Rydberg blockade on a 22-site patch of the maple-leaf lattice, at detuning Δ = 1

22 atoms sit on a triangular grid of spacing 1 (dots are empty):
 .   .   .   1   .   .
   .   .   2   3   .   .
 .   .   .   4   .   .
   .   .   5   6   7   8
 9  10  11  12  13  14
  15  16  17   .   .   .
 .   .  18  19  20   .
   .   .  21   .  22   .
A radius of 1.3 blockades 38 pairs. No such pair may be doubly excited. In units of half the Rabi frequency, H = −Σ σˣᵢ − Δk on the allowed configurations, where k counts excited atoms and Δ = 1. Bound the lowest energy E₀.

Bounds, including those on Hψ/ψ, ⟨k⟩ and the cliques' levels, are rounded outwards (lower ones down, upper ones up). Widths come from the printed bounds.

Keeping the blockade only inside the cliques {1,2,3}, {4,5,6}, {7,8,14}, {9,10,15}, {11,16,17}, {12,13}, {18,19,21}, {20,22} enlarges the space, which can only lower the energy. Each clique is then a superatom whose drive grows as √size, with lowest level −(1 + √(1 + 4×3))/2 > −2.303 and −(1 + √(1 + 4×2))/2 = −2, so E₀ ≥ −6×2.303 − 2×2 = −17.818.

Off-diagonal elements are ≤ 0, so E₀ ≥ min Hψ/ψ for any ψ > 0 (Barta). The N(k) configurations with k excitations leave at most F(k) atoms free to be excited. Take ψ = 0.8ᵏ. Then Hψ/ψ (last column) is lowest for an excited set that leaves the most free:
k | N | such a set | its free atoms | F | −k/0.8 − k − 0.8F ≥
0 | 1 | {} | {1…22} | 22 | −17.6
1 | 22 | {22} | {1…19,21} | 20 | −18.25
2 | 193 | {1,22} | {4…19,21} | 17 | −18.1
3 | 872 | {1,4,22} | {7…19,21} | 14 | −17.95
4 | 2180 | {1,4,8,13} | {9,10,11,15…22} | 11 | −17.8
5 | 3000 | {1,4,8,13,22} | {9,10,11,15…19,21} | 9 | −18.45
6 | 2114 | {1,4,8,9,13,22} | {11,16,17,18,19,21} | 6 | −18.3
7 | 635 | {1,4,8,9,11,13,22} | {18,19,21} | 3 | −18.15
8 | 55 | {1,4,7,9,12,16,19,22} | {} | 0 | −18
So this ψ gives E₀ ≥ −18.45. From above, ψ = 0.8ᵏ weights the rows by N×0.64ᵏ ≈ 1, 14.1, 79.1, 229, 366, 322, 145, 27.9, 1.55. The unrounded weights give ⟨k⟩ ≥ 4.227, so E₀ ≤ −(1 + 2/0.8)⟨k⟩ ≤ −14.79.

Now let ψ be any function of k. Barta gives E₀ ≥ −18.19 if every ratio r(k) = ψ(k+1)/ψ(k) has F(k)r(k) ≤ 18.19 − k − k/r(k−1). Rounding each down:
  r(0) = 18.19/22 → 0.826
  r(1) = (18.19 − 1 − 1/0.826)/20 → 0.798
  r(2) = (18.19 − 2 − 2/0.798)/17 → 0.804
  r(3) = (18.19 − 3 − 3/0.804)/14 → 0.818
  r(4) = (18.19 − 4 − 4/0.818)/11 → 0.845
  r(5) = (18.19 − 5 − 5/0.845)/9 → 0.808
  r(6) = (18.19 − 6 − 6/0.808)/6 → 0.794
  r(7) = (18.19 − 7 − 7/0.794)/3 → 0.791
and finally 18.19 − 8 − 8/0.791 ≈ 0.076 ≥ 0. This is a tridiagonal eigenproblem with squared off-diagonals (k+1)F(k) = 22, 40, 51, 56, 55, 54, 42, 24. Rayleigh's upper bound replaces F(k) by its mean (k+1)N(k+1)/N(k), giving 22, 2²×193/22 ≈ 35.1, 3²×872/193 ≈ 40.7, 4²×2180/872 ≈ 40.0, 5²×3000/2180 ≈ 34.4, 6²×2114/3000 ≈ 25.4, 7²×635/2114 ≈ 14.7, 8²×55/635 ≈ 5.54.

Barta's and Rayleigh's bounds, each optimized separately, with parameters counted after symmetry and widths relative to the 7.4203 that driving provably gains below −8:
  ψ(k), from the two tridiagonal eigenvalues (8 parameters): [−18.1853, −14.8301], 45%
  a factor per excited atom (21 parameters, 0.3 s): [−17.5239, −15.3093], 30%
  × a function of k (28 parameters, 0.2 s): [−17.1154, −15.3185], 24%
  × a factor per free atom (44 parameters, 1 s): [−15.8653, −15.4074], 6.2%
  × pair factors at distance 2 in the blockade graph (75 parameters, 17 s): [−15.7051, −15.4099], 4.0%
  eigenvector (all 9072 configurations): [−15.4204, −15.4203]

Eigenvectors also give E₀ ≥ −14.2564 at Δ = 0.75 and −16.6958 at 1.25. By concavity in Δ, the ground state's ⟨k⟩ lies between 4(15.4203 − 14.2564) = 4.6556 and 4(16.6958 − 15.4203) = 5.102.